Thermal correlation of the spin-½ Heisenberg antiferromagnet on the NbO net at T = 8

The infinite NbO net has sites A, B and C in each cell (x,y,z). The bonds are A–B, A–B(−1,−1,0), A–C, A–C(−1,0,−1), B–C(0,1,0), B–C(0,0,−1) and their translates, where a bare letter means cell 0. Each site has Pauli matrices σ = (X, Y, Z), and H is the sum of σᵢ·σⱼ over bonds. Bound ⟨Z₁Z₂⟩, where spin 1 is on A and spin 2 is on B, in any equilibrium state at temperature T = 8 that has all of H's symmetries.

Bounds are rounded outwards (lower ones down, upper ones up), unless marked "about". Gaps come from the printed numbers.

In equilibrium no local operator a can lower the free energy, which gives the energy–entropy balance ⟨a†[H,a]⟩/T ≥ ⟨a†a⟩ ln(⟨a†a⟩/⟨aa†⟩). The right side is convex, and so at least its tangent (1 + t)⟨a†a⟩ − c⟨aa†⟩ whenever c ≥ eᵗ.

Number the nearby sites 3 = B(−1,−1,0), 4 = C, 5 = C(−1,0,−1), 6 = A(1,1,0), 7 = C(0,1,0), 8 = C(0,0,−1). Then [H, Z₁] = −2iY₁X₂ + 2iX₁Y₂ − 2iY₁X₃ + 2iX₁Y₃ − 2iY₁X₄ + 2iX₁Y₄ − 2iY₁X₅ + 2iX₁Y₅, and so on. Symmetry, with complex conjugation, reduces the averages needed below to m₁ = ⟨Z₁Z₂⟩, m₂ = ⟨Z₂Z₃⟩ and m₃ = ⟨Z₂Z₄⟩. Each inequality is scaled to whole numbers.

For a lower bound:
a = X₂ − X₁ − iY₁Z₂ + iZ₁Y₂ has ⟨a†a⟩ = 4 − 12m₁, ⟨aa†⟩ = 4 + 4m₁ and ⟨a†[H,a]⟩ = 16 − 120m₁ + 24m₂ + 48m₃, and with t = 3/2, c = 9/2 gives 10 + 33m₁ + 3m₂ + 6m₃ ≥ 0.
The positive operator (1 − X₂X₄)(1 − Y₂Y₄) gives 1 − 3m₃ ≥ 0.
The positive operator (1 − X₂X₃)(1 − Y₂Y₃) gives 1 − 3m₂ ≥ 0.
Added with weights 1, 2, 1, these make 13 + 33m₁ ≥ 0. So m₁ ≥ −13/33, about −0.394.

For an upper bound:
a = X₁X₂ + Y₁Y₂ + Z₁Z₂ has ⟨a†a⟩ = 3 − 6m₁, ⟨aa†⟩ = 3 − 6m₁ and ⟨a†[H,a]⟩ = −72m₁ + 24m₂ + 48m₃, and with t = 0, c = 1 gives −3m₁ + m₂ + 2m₃ ≥ 0.
a = X₂ − X₁ + iY₁Z₂ − iZ₁Y₂ has ⟨a†a⟩ = 4 + 4m₁, ⟨aa†⟩ = 4 − 12m₁ and ⟨a†[H,a]⟩ = −16 − 88m₁ − 8m₂ − 16m₃, and with t = −1/4, c = 11/14 gives −13 − 164m₁ − 7m₂ − 14m₃ ≥ 0.
Added with weights 7, 1, these make −13 − 185m₁ ≥ 0. So m₁ ≤ −13/185, about −0.070.

Imposing this for every a on k connected sites, at 12 equally spaced t up to ±1.1, with stationarity and positive density matrices on k + 1 sites, is a semidefinite program. Gaps are relative to the size of a 14-site cluster's uncertified −0.13.
k | shapes of k sites | unknown averages | m₁ ≥ | m₁ ≤ | gap | time
1 | 1 | 1 | −1.000 | 0.003 | 772% | 0.08 s
2 | 1 | 3 | −0.379 | −0.071 | 237% | 0.1 s
3 | 2 | 21 | −0.280 | −0.080 | 154% | 1 s

At k = 3, the range is [−0.556, 0.334] without the balance inequalities, [−0.556, −0.080] with only the negative t, [−0.280, −0.068] with only the positive t, and [−0.290, −0.078] with four t up to ±0.9. Leaving out stationarity changes neither end by as much as 0.001. At other temperatures, with the t spaced to suit, it is [−0.038, −0.028] at T = 32, [−0.096, −0.050] at T = 16, [−0.556, −0.110] at T = 4 and [−0.556, −0.134] at T = 2.